A lower bound worked in full for disulfane (HSSH), (4e, 4o)

The model geometry is C2, with these bond lengths in Å: S1–S2 2.07; S1–H1, S2–H2 1.36. Angle: H1–S1–S2 98°. Dihedral: H1–S1–S2–H2 −91°. H is the Coulomb Hamiltonian of 4 electrons in the 4 natural orbitals of a ¹A CASSCF/def2-SVP solution, with 15 inner orbitals (8 a, 7 b) kept full.

Orbitals (C2 labels; main atomic weights):
1 (b): σ(S–H); S 3p 55%, H 1s 42%
2 (a): σ(S–H); S 3p 56%, H 1s 42%
3 (b): σ*(S–H); H 1s 52%, S 3p 38%
4 (a): σ*(S–H); H 1s 50%, S 3p 39%

With E_pq = Σ_σ a†_pσ a_qσ, and leaving out the constant energy of the nuclei and inner orbitals, H = Σ h_pq E_pq + ½ Σ (pq|rs)(E_pq E_rs − δ_qr E_ps). The integrals below, rounded to whole millihartrees (mEh), define this finite model, whose lower bounds say nothing about the continuum. Those not related to them by permutation symmetry are zero.
h₁₁ = −1569, h₂₂ = −1561, h₃₃ = −917, h₄₄ = −907, h₁₃ = 22, h₂₄ = −29
(11|11) = 384, (22|22) = 383, (33|33) = 398, (44|44) = 394, (11|22) = 382, (11|33) = 380, (11|44) = 377, (22|33) = 379, (22|44) = 378, (33|44) = 395
(12|12) = 181, (13|13) = 76, (14|14) = 71, (23|23) = 72, (24|24) = 77, (34|34) = 197
(11|13) = −22, (11|24) = 25, (12|14) = 42, (12|23) = −43, (12|34) = −178, (13|22) = −23, (13|24) = −75, (13|33) = −35, (13|44) = −36, (14|23) = −71, (14|34) = −54, (22|24) = 24, (23|34) = 55, (24|33) = 38, (24|44) = 37

Enclose its lowest singlet energy E by a trial state and a certificate short enough to check.

Energy bounds are rounded outwards (lower ones down, upper ones up), and floors on eigenvalues and the certificate's constant are rounded down. Gaps come from the printed energies.

The determinant Φ with occupations |2200⟩ has E₀ = 2h₁₁ + 2h₂₂ + (11|11) + (22|22) + 4(11|22) − 2(12|12) = −4327. These orthogonal functions have its spin:
E₃₁E₄₂Φ, with squared norm 4 and coupling to Φ 4(13|24) − 2(14|23) = −158
E₃₂²Φ/2, with coupling to Φ (23|23) = 72, lies −2h₂₂ + 2h₃₃ − (22|22) + (33|33) − 4(11|22) + 4(11|33) + 2(12|12) − 2(13|13) = 1505 above it
E₄₁²Φ/2, with coupling to Φ (14|14) = 71
E₄₂²Φ/2, with coupling to Φ (24|24) = 77
E₃₁²Φ/2, with coupling to Φ (13|13) = 76
On Φ and these, H − E₀ has the lower triangle [0; −158, 6226; 72, 498, 1505; 71, 498, 0, 1526; 77, 56, 197, 181, 1519; 76, 56, 181, 197, 0, 1524]. The coefficients 1, 0.03, −0.05, −0.05, −0.04, −0.04 give E ≤ −4327 − 18.2031/1.0118 ≤ −4344.99. Full CI, which is numerically exact, gives E ≤ −4359.156, so the correlation energy E₀ − E is 32.156 mEh.

On 4 electrons, H is a sum over pairs of K = (h + h′)/3 + v, where h and h′ act on the pair's two electrons and v is their repulsion. A singlet has on average 3 singlet and 3 triplet pairs. Each costs at least K's lowest eigenvalue for its spin (the D condition). The normalized pair 11 has 2×(−1569)/3 + 384 = −662.0, and 12 has (−1569 − 1561)/3 + 382 ± 181. Here are K's blocks, as rounded lower triangles, each with a floor on its eigenvalues that was proved by exact elimination.
Singlet 11, 13, 22, 24, 33, 44: [−662.0; −20.7, −372.7; 181.0, −60.8, −657.7; 59.4, −249.0, 20.3, −367.7; 76.0, −39.1, 72.0, 77.8, −213.3; 71.0, −76.4, 77.0, 38.7, 197.0, −210.7] ≥ −847.8
Singlet 12, 14, 23, 34: [−480.3; 57.3, −377.3; −58.7, −253.0, −375.0; −146.0, −82.7, 83.3, −16.0] ≥ −629.2
Triplet 12, 14, 23, 34: [−842.3; −26.7, −519.3; −27.3, −103.0, −519.0; −4.0, 25.3, 26.7, −410.0] ≥ −848.8
Triplet 13, 24: [−524.7; −107.0, −521.7] ≥ −630.3
So E ≥ −3×847.8 − 3×848.8 = −5089.8, a gap of 2272% of the correlation energy.

Holes give the Q condition. The full shell has the Fock elements F₁₁ = −1569 + 384 + 2×382 − 181 + 2×380 − 76 + 2×377 − 71 = 765, F₂₂ = −1561 + 383 + 2×382 − 181 + 2×379 − 72 + 2×378 − 77 = 770, F₃₃ = −917 + 398 + 2×380 − 76 + 2×379 − 72 + 2×395 − 197 = 1444, F₄₄ = −907 + 394 + 2×377 − 71 + 2×378 − 77 + 2×395 − 197 = 1442, F₁₃ = −56 and F₂₄ = 61, and the energy tr(h + F) = −533. Its 4 holes have −F for h and the same repulsion, and form 3 singlet and 3 triplet pairs.
Singlet 11, 13, 22, 24, 33, 44: [−126.0; −4.7, −280.3; 181.0, −60.8, −130.3; 59.4, −249.0, 5.2, −282.3; 76.0, −23.1, 72.0, 77.8, −564.7; 71.0, −76.4, 77.0, 23.6, 197.0, −567.3] ≥ −775.0
Singlet 12, 14, 23, 34: [51.3; 46.7, −287.7; −47.3, −253.0, −287.0; −146.0, −71.3, 72.7, −370.0] ≥ −540.4
Triplet 12, 14, 23, 34: [−310.7; −37.3, −429.7; −38.7, −103.0, −431.0; −4.0, 36.7, 37.3, −764.0] ≥ −775.5
Triplet 13, 24: [−432.3; −107.0, −436.3] ≥ −541.4
So E ≥ −533 − 3×775.0 − 3×775.5 = −5184.5, a gap of 2567%.

Subtracting squares first does better. Let γ_pq = ⟨E_pq⟩ and Γ_pq,rs = Σ_στ ⟨a†_pσ a†_qτ a_sτ a_rσ⟩ = Γ_qp,sr = Γ_rs,pq in a real state, so that ⟨H⟩ = Σ h_pq γ_pq + ½ Σ (pr|qs) Γ_pq,rs. ‖B‖² is ⟨B†B⟩ summed over any spin components, P†_pq = a†_p↑a†_q↓ + a†_q↑a†_p↓ (one term if p = q), and σ_pq = a†_p σ a_q with Pauli's matrices.
s₁ = ‖P†₂₂ + 0.98P†₁₁ + 0.11P†₃₃ + 0.11P†₄₄‖² = 1.9846 − 0.9604γ₁₁ − γ₂₂ − 0.0121γ₃₃ − 0.0121γ₄₄ + 0.4802Γ₁₁,₁₁ + 0.5Γ₂₂,₂₂ + 0.00605Γ₃₃,₃₃ + 0.00605Γ₄₄,₄₄ + 0.98Γ₁₁,₂₂ + 0.1078Γ₁₁,₃₃ + 0.1078Γ₁₁,₄₄ + 0.11Γ₂₂,₃₃ + 0.11Γ₂₂,₄₄ + 0.0121Γ₃₃,₄₄
s₂ = ‖P†₁₂ + 0.72P†₁₄ − 0.72P†₂₃ − 0.12P†₃₄‖² = 4.1024 − 1.5184γ₁₁ − 1.5184γ₂₂ − 0.5328γ₃₃ − 0.5328γ₄₄ + 1.6128γ₁₃ − 1.6128γ₂₄ + Γ₁₂,₁₂ + Γ₁₂,₂₁ + 0.5184Γ₁₄,₁₄ + 0.5184Γ₁₄,₄₁ + 0.5184Γ₂₃,₂₃ + 0.5184Γ₂₃,₃₂ + 0.0144Γ₃₄,₃₄ + 0.0144Γ₃₄,₄₃ + 1.44Γ₁₂,₁₄ − 1.44Γ₁₂,₂₃ − 1.44Γ₁₂,₃₂ − 0.24Γ₁₂,₃₄ + 1.44Γ₁₂,₄₁ − 0.24Γ₁₂,₄₃ − 1.0368Γ₁₄,₂₃ − 1.0368Γ₁₄,₃₂ − 0.1728Γ₁₄,₃₄ − 0.1728Γ₁₄,₄₃ + 0.1728Γ₂₃,₃₄ + 0.1728Γ₂₃,₄₃
s₃ = ‖P†₁₂ + 0.7P†₂₃ − 0.7P†₁₄ − 0.1P†₃₄‖² = 3.98 − 1.49γ₁₁ − 1.49γ₂₂ − 0.5γ₃₃ − 0.5γ₄₄ − 1.54γ₁₃ + 1.54γ₂₄ + Γ₁₂,₁₂ + Γ₁₂,₂₁ + 0.49Γ₁₄,₁₄ + 0.49Γ₁₄,₄₁ + 0.49Γ₂₃,₂₃ + 0.49Γ₂₃,₃₂ + 0.01Γ₃₄,₃₄ + 0.01Γ₃₄,₄₃ − 1.4Γ₁₂,₁₄ + 1.4Γ₁₂,₂₃ + 1.4Γ₁₂,₃₂ − 0.2Γ₁₂,₃₄ − 1.4Γ₁₂,₄₁ − 0.2Γ₁₂,₄₃ − 0.98Γ₁₄,₂₃ − 0.98Γ₁₄,₃₂ + 0.14Γ₁₄,₃₄ + 0.14Γ₁₄,₄₃ − 0.14Γ₂₃,₃₄ − 0.14Γ₂₃,₄₃
s₄ = ‖P†₁₃ − 0.97P†₂₄ − 0.52P†₂₂ − 0.05P†₄₄‖² = 4.1547 − γ₁₁ − 1.2113γ₂₂ − γ₃₃ − 0.9434γ₄₄ − 1.1058γ₂₄ + Γ₁₃,₁₃ + Γ₁₃,₃₁ + 0.1352Γ₂₂,₂₂ + 0.9409Γ₂₄,₂₄ + 0.9409Γ₂₄,₄₂ + 0.00125Γ₄₄,₄₄ − 1.04Γ₁₃,₂₂ − 1.94Γ₁₃,₂₄ − 1.94Γ₁₃,₄₂ − 0.1Γ₁₃,₄₄ + 1.0088Γ₂₂,₂₄ + 0.026Γ₂₂,₄₄ + 0.097Γ₂₄,₄₄
s₅ = ‖P†₂₄ − 0.98P†₁₃ + 0.32P†₁₁‖² = 4.0232 − 1.0628γ₁₁ − γ₂₂ − 0.9604γ₃₃ − γ₄₄ + 0.6272γ₁₃ + 0.0512Γ₁₁,₁₁ + 0.9604Γ₁₃,₁₃ + 0.9604Γ₁₃,₃₁ + Γ₂₄,₂₄ + Γ₂₄,₄₂ − 0.6272Γ₁₁,₁₃ + 0.64Γ₁₁,₂₄ − 1.96Γ₁₃,₂₄ − 1.96Γ₁₃,₄₂
s₆ = ‖σ₁₄ − 0.99σ₂₃ + 0.11σ₃₂ − 0.11σ₄₁‖² = 0.0363γ₁₁ + 0.0363γ₂₂ + 2.9403γ₃₃ + 3γ₄₄ − 2.0242Γ₁₄,₁₄ − 1.0121Γ₁₄,₄₁ − 1.9844Γ₂₃,₂₃ − 0.9922Γ₂₃,₃₂ + 0.66Γ₁₁,₄₄ − 0.8756Γ₁₂,₃₄ − 0.4378Γ₁₂,₄₃ + 4.0084Γ₁₃,₂₄ + 2.0042Γ₁₃,₄₂ + 0.6534Γ₂₂,₃₃
s₇ = ‖σ₁₃ − 0.96σ₂₄ − 0.12σ₃₁ + 0.11σ₄₂‖² = 0.0432γ₁₁ + 0.0363γ₂₂ + 3γ₃₃ + 2.7648γ₄₄ − 2.0288Γ₁₃,₁₃ − 1.0144Γ₁₃,₃₁ − 1.8674Γ₂₄,₂₄ − 0.9337Γ₂₄,₄₂ + 0.72Γ₁₁,₃₃ − 0.4504Γ₁₂,₃₄ − 0.9008Γ₁₂,₄₃ + 3.8928Γ₁₄,₂₃ + 1.9464Γ₁₄,₃₂ + 0.6336Γ₂₂,₄₄
s₈ = ‖E₁₃ − 0.97E₂₄ + 0.18E₃₁ − 0.18E₄₂‖² = 0.0324γ₁₁ + 0.0324γ₂₂ + γ₃₃ + 0.9409γ₄₄ + 1.0324Γ₁₃,₃₁ + 0.9733Γ₂₄,₄₂ + 0.36Γ₁₁,₃₃ − 0.7092Γ₁₂,₃₄ − 2.0048Γ₁₄,₃₂ + 0.3492Γ₂₂,₄₄
s₉ = ‖P†₂₃ + 0.99P†₁₄ − 0.01P†₃₄‖² = 3.9604 − 0.9801γ₁₁ − γ₂₂ − 1.0001γ₃₃ − 0.9802γ₄₄ + 0.0198γ₁₃ + 0.02γ₂₄ + 0.9801Γ₁₄,₁₄ + 0.9801Γ₁₄,₄₁ + Γ₂₃,₂₃ + Γ₂₃,₃₂ + 0.0001Γ₃₄,₃₄ + 0.0001Γ₃₄,₄₃ + 1.98Γ₁₄,₂₃ + 1.98Γ₁₄,₃₂ − 0.0198Γ₁₄,₃₄ − 0.0198Γ₁₄,₄₃ − 0.02Γ₂₃,₃₄ − 0.02Γ₂₃,₄₃

In ⟨H⟩ − 182s₁ − 119s₂ − 67s₃ − 72s₄ − 107.7s₅ − 45.4s₆ − 43s₇ − 10s₈ − 2.8s₉, these coefficients change:
constant: −1.9846×182 − 4.1024×119 − 3.98×67 − 4.1547×72 − 4.0232×107.7 − 3.9604×2.8 ≥ −1859.57
γ₁₁: −1569 + 0.9604×182 + 1.5184×119 + 1.49×67 + 72 + 1.0628×107.7 − 0.0363×45.4 − 0.0432×43 − 0.0324×10 + 0.9801×2.8 ≈ −928.31
γ₂₂: −1561 + 182 + 1.5184×119 + 1.49×67 + 1.2113×72 + 107.7 − 0.0363×45.4 − 0.0363×43 − 0.0324×10 + 2.8 ≈ −904.3
γ₃₃: −917 + 0.0121×182 + 0.5328×119 + 0.5×67 + 72 + 0.9604×107.7 − 2.9403×45.4 − 3×43 − 10 + 1.0001×2.8 ≈ −912.15
γ₄₄: −907 + 0.0121×182 + 0.5328×119 + 0.5×67 + 0.9434×72 + 107.7 − 3×45.4 − 2.7648×43 − 0.9409×10 + 0.9802×2.8 ≈ −894.02
γ₁₃: 44 − 1.6128×119 + 1.54×67 − 0.6272×107.7 − 0.0198×2.8 ≈ −112.35
γ₂₄: −58 + 1.6128×119 − 1.54×67 + 1.1058×72 − 0.02×2.8 ≈ 110.3
Γ₁₁,₁₁: 192 − 0.4802×182 − 0.0512×107.7 ≈ 99.09
Γ₁₂,₁₂: 382 − 119 − 67 = 196
Γ₁₂,₂₁: 181 − 119 − 67 = −5
Γ₁₃,₁₃: 380 − 72 − 0.9604×107.7 + 2.0288×43 ≈ 291.8
Γ₁₃,₃₁: 76 − 72 − 0.9604×107.7 + 1.0144×43 − 1.0324×10 ≈ −66.14
Γ₁₄,₁₄: 377 − 0.5184×119 − 0.49×67 + 2.0242×45.4 − 0.9801×2.8 ≈ 371.63
Γ₁₄,₄₁: 71 − 0.5184×119 − 0.49×67 + 1.0121×45.4 − 0.9801×2.8 ≈ 19.69
Γ₂₂,₂₂: 191.5 − 0.5×182 − 0.1352×72 ≈ 90.77
Γ₂₃,₂₃: 379 − 0.5184×119 − 0.49×67 + 1.9844×45.4 − 2.8 ≈ 371.77
Γ₂₃,₃₂: 72 − 0.5184×119 − 0.49×67 + 0.9922×45.4 − 2.8 ≈ 19.73
Γ₂₄,₂₄: 378 − 0.9409×72 − 107.7 + 1.8674×43 ≈ 282.85
Γ₂₄,₄₂: 77 − 0.9409×72 − 107.7 + 0.9337×43 − 0.9733×10 ≈ −68.03
Γ₃₃,₃₃: 199 − 0.00605×182 ≈ 197.9
Γ₃₄,₃₄: 395 − 0.0144×119 − 0.01×67 − 0.0001×2.8 ≈ 392.62
Γ₃₄,₄₃: 197 − 0.0144×119 − 0.01×67 − 0.0001×2.8 ≈ 194.62
Γ₄₄,₄₄: 197 − 0.00605×182 − 0.00125×72 ≈ 195.81
Γ₁₁,₁₃: −44 + 0.6272×107.7 ≈ 23.55
Γ₁₁,₂₂: 181 − 0.98×182 = 2.64
Γ₁₁,₂₄: 84 − 0.64×107.7 ≈ 15.07
Γ₁₁,₃₃: 76 − 0.1078×182 − 0.72×43 − 0.36×10 ≈ 21.82
Γ₁₁,₄₄: 71 − 0.1078×182 − 0.66×45.4 ≈ 21.42
Γ₁₂,₁₄: 50 − 1.44×119 + 1.4×67 = −27.56
Γ₁₂,₂₃: −86 + 1.44×119 − 1.4×67 = −8.44
Γ₁₂,₃₂: −46 + 1.44×119 − 1.4×67 = 31.56
Γ₁₂,₃₄: −150 + 0.24×119 + 0.2×67 + 0.8756×45.4 + 0.4504×43 + 0.7092×10 ≈ −41.83
Γ₁₂,₄₁: 84 − 1.44×119 + 1.4×67 = 6.44
Γ₁₂,₄₃: −142 + 0.24×119 + 0.2×67 + 0.4378×45.4 + 0.9008×43 ≈ −41.43
Γ₁₃,₂₂: −86 + 1.04×72 = −11.12
Γ₁₃,₂₄: −356 + 1.94×72 + 1.96×107.7 − 4.0084×45.4 ≈ −187.21
Γ₁₃,₄₂: −142 + 1.94×72 + 1.96×107.7 − 2.0042×45.4 ≈ 117.78
Γ₁₃,₄₄: −108 + 0.1×72 = −100.8
Γ₁₄,₂₃: −356 + 1.0368×119 + 0.98×67 − 3.8928×43 − 1.98×2.8 ≈ −339.9
Γ₁₄,₃₂: −150 + 1.0368×119 + 0.98×67 − 1.9464×43 + 2.0048×10 − 1.98×2.8 ≈ −30.15
Γ₁₄,₃₄: −72 + 0.1728×119 − 0.14×67 + 0.0198×2.8 ≈ −60.76
Γ₁₄,₄₃: −108 + 0.1728×119 − 0.14×67 + 0.0198×2.8 ≈ −96.76
Γ₂₂,₂₄: 48 − 1.0088×72 ≈ −24.63
Γ₂₂,₃₃: 72 − 0.11×182 − 0.6534×45.4 ≈ 22.32
Γ₂₂,₄₄: 77 − 0.11×182 − 0.026×72 − 0.6336×43 − 0.3492×10 ≈ 24.37
Γ₂₃,₃₄: 110 − 0.1728×119 + 0.14×67 + 0.02×2.8 ≈ 98.87
Γ₂₃,₄₃: 76 − 0.1728×119 + 0.14×67 + 0.02×2.8 ≈ 64.87
Γ₂₄,₄₄: 74 − 0.097×72 ≈ 67.02
Γ₃₃,₄₄: 197 − 0.0121×182 ≈ 194.8
Sharing each, unrounded, among its equal moments gives new integrals, and a new K.
Singlet 11, 13, 22, 24, 33, 44: [−420.69; −9.83, −387.82; 2.64, −7.86, −421.34; 10.66, −34.71, 8.58, −384.62; 21.82, −75.98, 22.32, 77.78, −212.30; 21.42, −71.28, 24.37, 73.39, 194.80, −204.40] ≥ −424.17
Singlet 12, 14, 23, 34: [−419.87; 7.82, −216.12; −7.16, −185.02, −213.98; −41.63, −97.49, 100.26, −14.82] ≥ −424.16
Triplet 12, 14, 23, 34: [−409.87; 1.38, −255.49; −1.28, −154.87, −253.44; −0.20, −0.72, −1.38, −404.06] ≥ −409.90
Triplet 13, 24: [−255.54; −152.50, −248.56] ≥ −404.59
So E ≥ −1859.57 − 3×424.17 − 3×409.90 = −4361.78, a gap of 8.2%, and with the short trial state −4361.78 ≤ E ≤ −4344.99.

What each square buys, with the weights optimized afresh each time:
square | E ≥ with those up to it | E ≥ with all but it
s₁ | −4760 | −4710
s₂ | −4478.7 | −4662
s₃ | −4401.1 | −4470.1
s₄ | −4392.5 | −4388.9
s₅ | −4378.8 | −4383.6
s₆ | −4374.2 | −4374.7
s₇ | −4363.8 | −4374.2
s₈ | −4361.2 | −4363.7
s₉ | −4361.1 | −4361.2

A semidefinite program over all squares of aa, a†a† and a†a (DQG) certifies −4359.182 (a gap of 0.081%, in 0.08 s). Adding T1 and T2′, the sums of two squares of cubic operators whose three-electron terms cancel, gives −4359.157 (exact but for rounding).